A Schur complement for the spin-1/2 XXZ model on a graph of seven sites and eleven bonds

The bonds ⟨ij⟩ are 1–2, 1–3, 1–4, 2–5, 2–6, 3–5, 3–6, 4–5, 4–6, 5–7, 6–7. H = Σ J [SᵢˣSⱼˣ + SᵢʸSⱼʸ + Δ SᵢᶻSⱼᶻ], in the sector whose total Sᶻ is N below its maximum. Enclose the lowest eigenvalue E₀ for
  (a) N = 2; J = 4; Δ = 4
  (b) N = 2; J = 4; Δ = 3
  (c) N = 2; J = 16 on 5–7, 6–7, 4 on 1–2, 1–3, 1–4 and 8 elsewhere; Δ = 1

Bounds, including intermediate ones, are rounded outwards (lower ones down, upper ones up). Percentages come from the rounded numbers as printed.

(a) Turn sites 1, 5 and 6 by π about z, which reverses the sign of the transverse terms (Marshall). No off-diagonal element is positive, so by Perron–Frobenius some ground state is nonnegative and has every symmetry. Up to the site permutations (2 3 4), (2 3) and (5 6), the amplitudes (with their weights) are ψ₁ on ↓↓↑↑↑↑↑ (3), ψ₂ on ↓↑↑↑↓↑↑ (2), ψ₃ on ↓↑↑↑↑↑↓ (1), ψ₄ on ↑↓↓↑↑↑↑ (3), ψ₅ on ↑↓↑↑↓↑↑ (6), ψ₆ on ↑↓↑↑↑↑↓ (3), ψ₇ on ↑↑↑↑↓↓↑ (1), ψ₈ on ↑↑↑↑↓↑↓ (2). The weight w counts the configurations that share an amplitude. H is symmetric for the squared norm Σ wψ², and ⟨H⟩ = Σ wψ(Hψ)/Σ wψ². On the amplitudes, H acts as
  (Hψ)₁ = 12ψ₁ − 4ψ₂ − 4ψ₄
  (Hψ)₂ = −6ψ₁ − 12ψ₂ − 2ψ₃ − 6ψ₅
  (Hψ)₃ = −4ψ₂ + 4ψ₃ − 6ψ₆
  (Hψ)₄ = −4ψ₁ − 4ψ₄ − 8ψ₅
  (Hψ)₅ = −2ψ₂ − 4ψ₄ + 4ψ₅ − 2ψ₆ − 2ψ₇
  (Hψ)₆ = −2ψ₃ − 4ψ₅ + 4ψ₆ − 4ψ₈
  (Hψ)₇ = −12ψ₅ − 20ψ₇ − 4ψ₈
  (Hψ)₈ = −6ψ₆ − 2ψ₇ + 12ψ₈

Single out ψ₇, which has the lowest diagonal entry. Call its index a, and write Hₐₖ for the coefficient of ψₖ in (Hψ)ₐ. The block Q of the other amplitudes has no positive off-diagonal element. So for any positive vector u, it exceeds the diagonal matrix of the ratios dₖ = (Qu)ₖ/uₖ by a sum of squares. Eliminating those amplitudes then proves H ≥ E, if E is below every dₖ and Σₖ HₐₖHₖₐ/(dₖ − E) ≤ Hₐₐ − E. With u = (1, 2, 1, 1, 1, 1, 1) the ratios are 0, −19, −10, −16, −6, −6, 6, and E = −21.81 passes:
  24/(−6 + 21.81) + 8/(6 + 21.81) ≤ 1.8057 ≤ −20 + 21.81 = 1.81.

With u = (1, 3, 1, 2, 3, 1, 2) the ratios are −8, −62/3, −14, −18, −4/3, −18, 9, and E = −21.46 passes:
  24/(−4/3 + 21.46) + 8/(9 + 21.46) ≤ 1.4551 ≤ −20 + 21.46 = 1.46.

For an upper bound, ψ = (0, 2, 1, 1, 3, 1, 30, 2) has Hψ = (−12, −44, −10, −28, −58, −18, −644, −42) and ⟨H⟩ = (−176 − 10 − 84 − 1044 − 54 − 19320 − 168)/(8 + 1 + 3 + 54 + 3 + 900 + 8) ≤ −21.3469. Second-order perturbation theory, Hₐₐ − Σₖ HₐₖHₖₐ/(Hₖₖ − Hₐₐ), gives −20 − 1 − 1/4 = −21.25, provably too high.

Hence −21.46 ≤ E₀ ≤ −21.3469, a gap of 8.4% of the trial energy's depth below the best unsymmetrized configuration (at −20). Numerically (uncertified) E₀ ≈ −21.3859, so the lower bound has 66% of the slack.

(b) Now
  (Hψ)₁ = 9ψ₁ − 4ψ₂ − 4ψ₄
  (Hψ)₂ = −6ψ₁ − 9ψ₂ − 2ψ₃ − 6ψ₅
  (Hψ)₃ = −4ψ₂ + 3ψ₃ − 6ψ₆
  (Hψ)₄ = −4ψ₁ − 3ψ₄ − 8ψ₅
  (Hψ)₅ = −2ψ₂ − 4ψ₄ + 3ψ₅ − 2ψ₆ − 2ψ₇
  (Hψ)₆ = −2ψ₃ − 4ψ₅ + 3ψ₆ − 4ψ₈
  (Hψ)₇ = −12ψ₅ − 15ψ₇ − 4ψ₈
  (Hψ)₈ = −6ψ₆ − 2ψ₇ + 9ψ₈

Single out ψ₇. With u = (1, 3, 1, 2, 2, 1, 2) the ratios are −11, −47/3, −15, −13, −5, −15, 6, and E = −17.3 passes:
  24/(−5 + 17.3) + 8/(6 + 17.3) ≤ 2.2946 ≤ −15 + 17.3 = 2.3.

With u = (2, 6, 2, 4, 5, 2, 3) the ratios are −11, −50/3, −15, −15, −17/5, −15, 5, and E = −17.12 passes:
  24/(−17/5 + 17.12) + 8/(5 + 17.12) ≤ 2.1110 ≤ −15 + 17.12 = 2.12.

For an upper bound, ψ = (1, 3, 1, 2, 3, 1, 22, 2) has Hψ = (−11, −53, −15, −34, −51, −19, −374, −32) and ⟨H⟩ = (−33 − 318 − 15 − 204 − 918 − 57 − 8228 − 128)/(3 + 18 + 1 + 12 + 54 + 3 + 484 + 8) = −9901/583 ≤ −16.9828. Second-order perturbation theory gives −15 − 4/3 − 1/3 ≈ −16.667, provably too high.

Hence −17.12 ≤ E₀ ≤ −16.9828, a gap of 6.9% of the trial energy's depth below the best unsymmetrized configuration (at −15). Numerically E₀ ≈ −16.9919, so the lower bound has 93% of the slack.

(c) Now
  (Hψ)₁ = 11ψ₁ − 8ψ₂ − 4ψ₄
  (Hψ)₂ = −12ψ₁ − 3ψ₂ − 8ψ₃ − 6ψ₅
  (Hψ)₃ = −16ψ₂ + ψ₃ − 6ψ₆
  (Hψ)₄ = −4ψ₁ + 3ψ₄ − 16ψ₅
  (Hψ)₅ = −2ψ₂ − 8ψ₄ + ψ₅ − 8ψ₆ − 4ψ₇
  (Hψ)₆ = −2ψ₃ − 16ψ₅ − 3ψ₆ − 8ψ₈
  (Hψ)₇ = −24ψ₅ − 17ψ₇ − 16ψ₈
  (Hψ)₈ = −12ψ₆ − 8ψ₇ + 3ψ₈

Single out ψ₇. With u = (1, 2, 2, 2, 3, 4, 4) the ratios are −13, −26, −27, −23, −49/3, −24, −9, and E = −30.15 passes:
  96/(−49/3 + 30.15) + 128/(−9 + 30.15) ≤ 13.0002 ≤ −17 + 30.15 = 13.15.

For an upper bound, ψ = (1, 3, 3, 3, 6, 7, 24, 9) has Hψ = (−25, −81, −87, −91, −176, −195, −696, −249) and ⟨H⟩ = (−75 − 486 − 261 − 819 − 6336 − 4095 − 16704 − 4482)/(3 + 18 + 9 + 27 + 216 + 147 + 576 + 162) = −5543/193 ≤ −28.7202. Second-order perturbation theory gives −17 − 16/3 − 32/5 ≈ −28.733, within the bounds.

Hence −30.15 ≤ E₀ ≤ −28.7202, a gap of 12% of the trial energy's depth below the best unsymmetrized configuration (at −17). Numerically E₀ ≈ −28.7404, so the lower bound has 99% of the slack.